Handy–Bessis bounds for the potential 2x² − 3x on x > 0

A particle is held in x > 0 by a hard wall, where ψ = 0. It has H = ½p² + V, with V = 2x² − 3x and ħ = m = 1. Bound the lowest level, E₀.

Bounds, including derived ones, are rounded outwards (lower ones down, upper ones up). Widths and widening factors come from the printed numbers.

The lowest state has no node, so μₜ = ∫xᵗψ dx are the moments of a positive measure. For a test function h, (H − E)h = R with
  R = −0.5h″ + (2x² − 3x − E)h.
At E = E₀, ∫Rψ dx = −σh(0), where σ = 0.5|ψ′| at x = 0. Taking h = xᵗ gives
  2μₜ₊₂ − 3μₜ₊₁ − Eμₜ − 0.5t(t − 1)μₜ₋₂ + σδₜ₀ = 0
With μ₀ = 1, in terms of E, μ₁ and μ₂,
  σ = E + 3μ₁ − 2μ₂
  μ₃ = 0.5Eμ₁ + 1.5μ₂
  μ₄ = 0.5 + 0.75Eμ₁ + 2.25μ₂ + 0.5Eμ₂
  μ₅ = 0.75 + 1.5μ₁ + 1.125Eμ₁ + 0.25E²μ₁ + 3.375μ₂ + 1.5Eμ₂

Their Hankel matrix must be positive, also when weighted by x. For instance,
  μ₁μ₃ − μ₂² = 0.5Eμ₁² + 1.5μ₁μ₂ − μ₂² ≥ 0
  μ₂μ₄ − μ₃² = 0.5μ₂ − 0.25E²μ₁² − 0.75Eμ₁μ₂ + 0.5Eμ₂² ≥ 0
Where that fails, some h has R > 0 and is not negative at a wall, which the integral above forbids at E₀. At E = −0.2,
  h = x⁴ + 10x³ − 70x² + 100x + 1
  h″ = 12x² + 60x − 140
  R = 2x⁶ + 17x⁵ − 169.8x⁴ + 412x³ − 318x² − 13x + 70.2
R is positive for x > 0, with minimum 0.34 at x ≈ 0.976. As h > 0 too, the local energy E + R/h exceeds E, and E₀ > −0.2 (Barta).
At E = 0.6,
  h = x⁶ + 20x⁵ − 180x⁴ + 440x³ − 250x² − 180x + 2
  h″ = 30x⁴ + 400x³ − 2160x² + 2640x − 500
  R = 2x⁸ + 37x⁷ − 420.6x⁶ + 1408x⁵ − 1727x⁴ − 74x³ + 1774x² − 1218x + 248.8
R is positive for x > 0, with minimum 3.8 at x ≈ 0.498. Here h(0) = 2, and h changes sign at x ≈ 0.0109 and 2.12. Kept only where h < 0, so that hR < 0, the test function is a trial state of energy below E, so E₀ < 0.6.
The table has the best bounds found as more moments are used, each with an exactly checked h. Diagonalization guides the search for E. The interval's width is relative to the first excitation energy, E₁ − E₀ ≈ 2.87.

moments up to | matrix size | E₀ | width | seconds
x² | 2 | ≥ −1.2 | — | 0.03
x⁴ | 3 | ≥ −1.2 | — | 0.03
x⁶ | 4 | ≥ −0.07 | — | 0.04
x⁸ | 5 | [0.02, 0.50] | 0.17 | 0.05
x¹⁰ | 6 | [0.244, 0.337] | 0.032 | 0.05
x¹² | 7 | [0.2873, 0.314] | 0.0093 | 0.07
x¹⁴ | 8 | [0.2874, 0.2938] | 0.0022 | 0.07
x¹⁶ | 9 | [0.29198, 0.2931] | 3.9×10⁻⁴ | 0.09
x²⁰ | 11 | [0.292317, 0.292353] | 1.3×10⁻⁵ | 0.1
x²⁴ | 13 | [0.2923459, 0.29234700] | 3.8×10⁻⁷ | 0.2
x²⁸ | 15 | [0.29234661, 0.29234665] | 1.4×10⁻⁸ | 0.2

With moments up to x¹⁰: leaving out the matrix weighted by x widens the interval to [−0.3, 0.53], by a factor of 8.9. Any positive factor may multiply both the measure and the test function, which changes the recursion. With moments up to x¹⁰, and factors scaled to the diagonalized state's size:

factor | E₀ | width
exp(−0.6x) | [0.272, 0.38] | 0.038
exp(−1.5x) | [0.255, 0.312] | 0.020
exp(−4x) | [0.252, 0.310] | 0.020
exp(−0.2x²) | [0.284, 0.320] | 0.013
exp(−0.6x²) | [0.2900, 0.29277] | 9.7×10⁻⁴
exp(−1.6x²) | ≤ 0.324 | —

With the factor exp(−0.6x²),
  R = −0.5h″ + 1.2xh′ + (1.28x² − 3x + 0.6 − E)h
  1.28μₜ₊₂ − 3μₜ₊₁ + [0.6(2t + 1) − E]μₜ − 0.5t(t − 1)μₜ₋₂ + σδₜ₀ = 0
At E = 0.289,
  h = x⁶ + 30x⁵ − 204x⁴ + 283x³ − 3.6x² + 625.4x + 0.03
  h′ = 6x⁵ + 150x⁴ − 816x³ + 849x² − 7.2x + 625.4
  h″ = 30x⁴ + 600x³ − 2448x² + 1698x − 7.2
  R = 1.28x⁸ + 35.4x⁷ − 343.609x⁶ + 1163.57x⁵ − 1911.252x⁴ + 1618.125x³ − 661.9212x² + 95.8894x + 3.60933
R is positive for x > 0, with minimum 0.040 at x ≈ 0.551. Also h > 0, so E₀ > 0.289.
At E = 0.35,
  h = x⁴ − 4.6x² − 10x + 0.01
  h′ = 4x³ − 9.2x − 10
  h″ = 12x² − 9.2
  R = 1.28x⁶ − 3x⁵ − 0.838x⁴ + x³ + 11.8228x² − 14.53x + 4.6025
R is positive for x > 0, with minimum 0.013 at x ≈ 0.697. Here h(0) = 0.01, and h changes sign at x ≈ 0.00100 and 2.85, so E₀ < 0.35.

moments up to | E₀ with this factor | width | seconds
x² | ≥ −1.2 | — | 0.02
x⁴ | ≥ 0.04 | — | 0.03
x⁶ | [0.04, 0.334] | 0.10 | 0.04
x⁸ | [0.2898, 0.300] | 0.0036 | 0.05
x¹⁰ | [0.2900, 0.29277] | 9.7×10⁻⁴ | 0.06
x¹² | [0.29225, 0.292369] | 4.1×10⁻⁵ | 0.08
x¹⁴ | [0.292326, 0.2923513] | 8.8×10⁻⁶ | 0.08
x¹⁶ | [0.2923450, 0.29234700] | 7.0×10⁻⁷ | 0.1
x²⁰ | [0.29234660, 0.29234663] | 1.0×10⁻⁸ | 0.1

Together, these bounds put E₀ in [0.29234661, 0.29234663].

Let E* be the lowest level for V = 2x² − 1.5x. With test functions exp(−0.6x²) h,
  R = −0.5h″ + 1.2xh′ + (1.28x² − 1.5x + 0.6 − E)h
  1.28μₜ₊₂ − 1.5μₜ₊₁ + [0.6(2t + 1) − E]μₜ − 0.5t(t − 1)μₜ₋₂ + σδₜ₀ = 0
  σ = −0.6 + E + 1.5μ₁ − 1.28μ₂
  μ₃ = (−90μ₁ + 50Eμ₁ + 75μ₂)/64
  μ₄ = (3200 − 6750μ₁ + 3750Eμ₁ − 3975μ₂ + 3200Eμ₂)/4096
At E = 1.6,
  h = x⁴ − 5x³ − 0.5x² + 24x + 0.04
  h′ = 4x³ − 15x² − x + 24
  h″ = 12x² − 30x − 1
  R = 1.28x⁶ − 7.9x⁵ + 10.66x⁴ + 18.47x³ − 42.6488x² + 19.74x + 0.46
R is positive for x > 0, with minimum 0.054 at x ≈ 0.980. Also h > 0, so E* > 1.6.
At E = 1.82,
  h = x⁴ + 300x³ − 160x² − 1200x + 2
  h′ = 4x³ + 900x² − 320x − 1200
  h″ = 12x² + 1800x − 320
  R = 1.28x⁶ + 382.5x⁵ − 651.22x⁴ − 582x³ + 1607.76x² − 879x + 157.56
R is positive for x > 0, with minimum 13 at x ≈ 0.391. Here h(0) = 2, and h changes sign at x ≈ 0.00167 and 2.27, so E* < 1.82.
Moments up to x²⁰ put E* in [1.73423389, 1.73423391], and E* − E₀ in [1.44188726, 1.44188730].